Bounds on ground-state correlations in the spinless t–V model on the trimerized chain at n = 1/2

Spinless fermions move on an infinite one-dimensional lattice with sites A, B and C in each cell. Each cell's bonds, with the far end's cell offset in brackets, are of two types:
  α (in trimers): A–B, B–C, with t = 1, V = 1
  β (between trimers): C–A(1), with t = 0.5, V = 0.5
Each site has two bonds.

  H = Σ_bonds [−t T_ij + V q_i q_j],

with T_ij = c†_i c_j + h.c. and q_i = n_i − ½. There are n = 1/2 fermions per site, or 3/2 per cell, and e is the ground-state energy per site. What can be proved about ⟨q(A0) q(B0)⟩ and ⟨T(C0,A1)⟩ and about other local means, in any ground state averaged over the translations and point symmetries of H? Sites are named by position, so B1 is site B of cell 1.

Bounds and proved ranges are rounded outwards (lower ends down, upper ends up). Percentages and ratios come from the printed numbers.

Averaging also over the particle–hole symmetry changes none of the means bounded here. The state's expectation values (moments) have the given density, and obey four more kinds of constraint. Minimizing and maximizing a mean over all symmetric moments that do so is a semidefinite program, whose dual certifies the range.

Positivity: ⟨O†O⟩ ≥ 0 for every O on one bond, and for all linear combinations of the following. Operators are taken from windows: those of radius 0 to 15, counted in bonds, around the sites A0 B0 C0 A1 B1 C1 A2 B2 hold 8, 10, 12, 14, …, 36 and 38 sites. The largest supplies c_i. That of radius 6 supplies n_i; c†_i c_j; c_i c_j; q_i c_j. Here a pair i, j is a bond. Adjoints are included. Positivity is also imposed for all O on the sites B0 C0 A1 B1 C1 A2 B2. These involve 715 moments and give e ≥ −0.64318.

Energy: a ground state lies below every trial state. Uncorrelated sites, filled at random, have energy 0. A Hartree–Fock state in a doubled cell (densities that differ by up to 0.22 on equivalent sites) gives e ≤ −0.63049. Matrix-product states of bond dimension 16 and 40 give e ≤ −0.63920 and −0.63927. So the moments' energy is held below −0.63927.

Stationarity: ⟨[H, O]⟩ = 0 for every number-conserving O. A search among O of low degree gave 22 independent equations with no new moments, raising the bound to −0.64293.

Stability: the state is a ground state of H − μN for some chemical potential μ, so ⟨O†[H − μN, O]⟩ ≥ 0. This is imposed for linear combinations of one-site operators from the window of radius 6. Particle–hole symmetry allows μ = 0, so they may add or remove particles. For Hermitian O it is the sum rule ⟨[O, [H, O]]⟩ ≥ 0:
  O = q(A1) gives ⟨T(A1,B1)⟩ + 0.5⟨T(C0,A1)⟩ ≥ 0.

The table has the proved ranges as constraints are added, and then as some are weakened again.
constraints | ⟨q(A0) q(B0)⟩ | ⟨T(C0,A1)⟩ | seconds
single bonds and energy | −0.2500 to −0.0488 | −1.0000 to 1.0000 | <0.1
positivity and energy | −0.1587 to −0.1275 | 0.4073 to 0.5658 | 3
+ stationarity | −0.1441 to −0.1375 | 0.4625 to 0.5061 | 3
+ stability | −0.1441 to −0.1375 | 0.4625 to 0.5061 | 3
all four, with the mean-field ceiling −0.63049 | −0.1467 to −0.1315 | 0.4047 to 0.5152 | 3
no energy ceiling | −0.1543 to −0.1279 | 0.1983 to 0.5163 | 4
no energy ceiling and no stability | −0.1624 to 0.2500 | −0.7552 to 0.7629 | 2
For ⟨q(A0) q(B0)⟩, stationarity narrows the range by 79%. With no ceiling it is 4.0 times as wide, and there stability cuts 94% of the range. For ⟨T(C0,A1)⟩, stationarity narrows the range by 72%. With no ceiling it is 7.3 times as wide, and there stability cuts 79% of the range.

With all constraints, the proved ranges are these, beside uncertified values.
mean | bonds apart | proved range | best trial state | mean field
⟨T(C0,A1)⟩ | 1 | 0.4625 to 0.5061 | 0.4850 | 0.4836
⟨T(A0,B0)⟩ | 1 | 0.666 to 0.680 | 0.676 | 0.684
⟨q(A0) q(B0)⟩ | 1 | −0.1441 to −0.1375 | −0.1399 | −0.1233
⟨q(C0) q(A1)⟩ | 1 | −0.105 to −0.077 | −0.087 | −0.071
⟨q(A0) q(C0)⟩ | 2 | 0.032 to 0.044 | 0.037 | 0.008
⟨q(B0) q(A1)⟩ | 2 | 0.015 to 0.033 | 0.021 | 0.005

The ranges prove, for instance, ⟨T(A0,B0)⟩ > ⟨T(C0,A1)⟩ and ⟨q(C0) q(A1)⟩ > ⟨q(A0) q(B0)⟩. They exclude the mean-field value of ⟨T(A0,B0)⟩, ⟨q(A0) q(B0)⟩, ⟨q(C0) q(A1)⟩, ⟨q(A0) q(C0)⟩ and ⟨q(B0) q(A1)⟩. The energy itself is known to 0.57% of the 0.63927 gained over the uncorrelated sites: −0.64293 ≤ e ≤ −0.63927.